Slowest relaxation of a stirred mixture of 5 species

N particles react by
2A ⇌ A + B, k = 2 forward, 4 back
2A ⇌ 2B, k = 1 forward, 4 back
A + E ⇌ B + E, k = 1 forward, 2 back
B + C ⇌ B + D, k = 2 forward, 1 back
B + E ⇌ 2D, k = 4 forward, 3 back
2C ⇌ C + D, k = 2 forward, 1 back
2C ⇌ 2D, k = 4 forward, 1 back
C + E ⇌ D + E, k = 4 forward, 2 back
at rates k·nn′/N, or k·n(n − 1)/N for like reactants. Bound the master equation's least nonzero decay rate Δ, over all compositions, as N → ∞.

All bounds are rounded outwards (lower ones down, upper ones up). The percentage width comes from the printed bounds.

Write dp/dt = −Hp/N. Detailed balance holds at A:B:C:D:E = 2:1:1:2:3, so H is similar to a sum of positive terms hᵢⱼ, one for each pair of particles. It conserves n(C) + n(D) + 2n(E). Two particles: H = [[6,−4,−8], [−4,4,0], [−2,0,8]] on AA,AB,BB; H = [[1,−2,0,0,0], [−1,6,0,0,−6], [0,0,12,−1,−2], [0,0,−4,1,0], [0,−4,−8,0,8]] on AE,BE,CC,CD,DD; H = [[2,−1], [−2,1]] on BC,BD; H = [[4,−2], [−4,2]] on CE,DE; and H = 0 on any other pair. So a pair term has norm at most 15.51.

Upper bounds. The fractions obey a′ = −4a² + 4ab − ae + 8b² + 2be, b′ = 4a² − 4ab + ae − 8b² − 6be + 3d², c′ = −2bc + bd − 10c² + cd − 4ce + 2d² + 2de, d′ = 2bc − bd + 8be + 10c² − cd + 4ce − 8d² − 2de, e′ = −4be + 3d². Near an equilibrium, linear observables are eigenfunctions up to an error of order 1/√N, so each nonzero eigenvalue x of the linearized dynamics is at least Δ. Among the species present, its matrix is minus the Jacobian. For absent species it is instead minus the rate matrix of one such particle in that background, which counts as lost when a reaction leaves two of them. A search for equilibria with low x gave these examples. By composition A:B:C:D:E,
0:0:0:0:1 has [[1,−2,0,0,0], [−1,6,0,0,0], [0,0,4,−2,0], [0,0,−4,2,0], [0,0,0,0,0]], x²(x − 6)(x² − 7x + 4) = 0, so Δ ≤ (7 − √33)/2 ≤ 0.6278.
2:1:0:0:0 has [[12,−24,0,0,0], [−12,24,0,0,0], [0,0,2,−1,0], [0,0,−2,1,0], [0,0,0,0,4]]/3, x²(x − 1)(3x − 4)(x − 12) = 0, so Δ ≤ 1.
2:1:6:12:108 has [[120,−240,0,0,0], [−120,672,0,−72,4], [0,0,542,−271,0], [0,−864,−542,415,−8], [0,432,0,−72,4]]/129, x²(238521x³ − 3241297x² + 11901196x − 7934880) = 0, so Δ ≤ 0.8521.
2:1:1:2:3 has [[15,−30,0,0,0], [−15,42,0,−12,4], [0,0,32,−16,0], [0,−24,−32,40,−8], [0,12,0,−12,4]]/9, x²(27x³ − 399x² + 1712x − 1920) = 0, so Δ ≤ 1.753.
2:1:2:4:12 has [[24,−48,0,0,0], [−24,96,0,−24,4], [0,0,86,−43,0], [0,−96,−86,91,−8], [0,48,0,−24,4]]/21, x²(1029x³ − 14749x² + 58380x − 53664) = 0, so Δ ≤ 1.318.

Lower bounds. H² sums products of pair terms that coincide (≥ 0), share one particle (T) or are disjoint (R ≥ 0). If T + tR ≥ κH for n particles and some fixed t, averaging over the n-subsets of N particles gives T + tR(n − 3)/(N − 3) ≥ κH(N − 2)/(n − 2). For large N the left side is at most H², so Δ ≥ κ/(n − 2). For n = 3, κ is the least generalized eigenvalue away from the zero mode. On the worst classes of connected states on which H acts:
AAC,AAD,ABC,ABD,BBC,BBD: H = [[6,0,−4,0,−8,0], [0,6,0,−4,0,−8], [−4,0,6,−1,0,0], [0,−4,−2,5,0,0], [−2,0,0,0,12,−2], [0,−2,0,0,−4,10]], T = [[0,0,−8,4,−32,16], [0,0,8,−4,32,−16], [−8,4,16,−8,0,0], [8,−4,−16,8,0,0], [−8,4,0,0,76,−38], [8,−4,0,0,−76,38]], κ²(7κ³ − 53κ² − 144κ + 840) = 0, κ = −4.187
AAE,ABE,ACC,ACD,ADD,BBE,BCC,BCD,BDD: H = [[8,−6,0,0,0,−8,0,0,0], [−6,11,0,0,−6,−4,0,0,0], [0,0,12,−1,−2,0,0,0,0], [0,0,−4,1,0,0,0,0,0], [0,−4,−8,0,8,0,0,0,0], [−2,−1,0,0,0,20,0,0,−6], [0,0,0,0,0,0,16,−2,−2], [0,0,0,0,0,0,−8,4,−2], [0,0,0,0,0,−8,−8,−2,10]], T = [[42,−52,0,0,24,−88,0,0,48], [−52,88,0,0,−30,−80,0,0,12], [0,0,0,0,0,0,0,0,0], [0,0,0,0,0,0,0,0,0], [16,−20,0,0,0,16,0,0,0], [−22,−20,0,0,6,264,0,12,−96], [0,0,0,0,0,0,112,−20,−8], [0,0,0,0,0,16,−80,22,−14], [16,4,0,0,0,−128,−32,−14,58]], κ²(10κ⁶ − 263κ⁵ + 1766κ⁴ + 2534κ³ − 44616κ² + 21240κ + 153792) = 0, κ = −4.116
AEE,BEE,CCE,CDE,DDE: H = [[2,−4,0,0,0], [−2,12,0,0,−6], [0,0,20,−3,−2], [0,0,−12,7,−4], [0,−8,−8,−4,12]], T = [[6,−28,0,0,12], [−14,76,0,24,−60], [0,0,240,−48,−12], [0,32,−192,60,−36], [8,−80,−48,−36,96]], 13κ⁴ − 307κ³ + 1972κ² − 1800κ − 6048 = 0, κ = −1.260
That proves nothing.
For n = 4, t = 1, κ is the least generalized eigenvalue away from the zero mode. On the classes of connected states on which H acts:
AAAA,AAAB,AABB,ABBB,BBBB: H = [[36,−12,−8,0,0], [−24,30,−16,−24,0], [−12,−12,30,−12,−48], [0,−6,−4,36,0], [0,0,−2,0,48]], T + R = [[1272,−576,−224,384,384], [−1152,1224,−544,−1056,768], [−336,−408,1056,−480,−3072], [192,−264,−160,1152,0], [24,24,−128,0,1920]], (κ − 24)(κ − 30)(3κ − 128)(κ − 44) = 0, κ = 24
the 8 states connected to AAAC: (κ − 12)²(5κ − 96)(199κ⁴ − 12051κ³ + 230622κ² − 1287504κ − 2121408) = 0, κ = −1.316
the 13 states connected to AAAE: κ = −2.350
the 14 states connected to AACE: κ = −2.410
the 14 states connected to AAEE: κ = −2.221
the 8 states connected to ACEE: κ = 0.8908
AEEE,BEEE,CCEE,CDEE,DDEE: H = [[3,−6,0,0,0], [−3,18,0,0,−6], [0,0,28,−5,−2], [0,0,−20,13,−8], [0,−12,−8,−8,16]], T + R = [[18,−84,0,0,24], [−42,228,0,48,−120], [0,0,640,−152,−8], [0,96,−608,256,−152], [24,−240,−32,−152,256]], 11κ⁴ − 546κ³ + 8192κ² − 35008κ − 13824 = 0, κ = −0.3633
CEEE,DEEE: H = [[12,−6], [−12,6]], T + R = [[144,−72], [−144,72]], κ = 12
That proves nothing.

Lower bounds on Δ as n grows. Knabe's version uses only the n-particle gap ε and the pair term's norm, and the other columns are κ/(n − 2):
n | largest matrix | gap ε of H ≥ | Knabe (ε − 15.51)/(n − 2) | t = 0 | t = 1 | t = 100 | seconds
3 | 9 | 0.6643 | none | fails (≈ −4.2) | fails (≈ −4.2) | fails (≈ −4.2) | 0.03
4 | 14 | 2.256 | none | fails (≈ −1.7) | fails (≈ −1.2) | fails (≈ −0.72) | 0.05
5 | 23 | 3.275 | none | fails (≈ −0.74) | fails (≈ −0.47) | 0.319 | 0.07
7 | 46 | 4.645 | none | fails (≈ −0.14) | 0.0626 | 0.448 | 0.1
10 | 105 | 6.554 | none | 0.183 | 0.386 | 0.503 | 0.4
15 | 287 | 9.711 | none | 0.419 | 0.512 | 0.544 | 3

So 0.544 ≤ Δ ≤ 0.6278, a width of 13% of the upper bound. A worst state (uncertified) at n = 15, t = 100 has mean composition 5:<1:1:1:93%, against 0:0:0:0:100% for the best equilibrium above.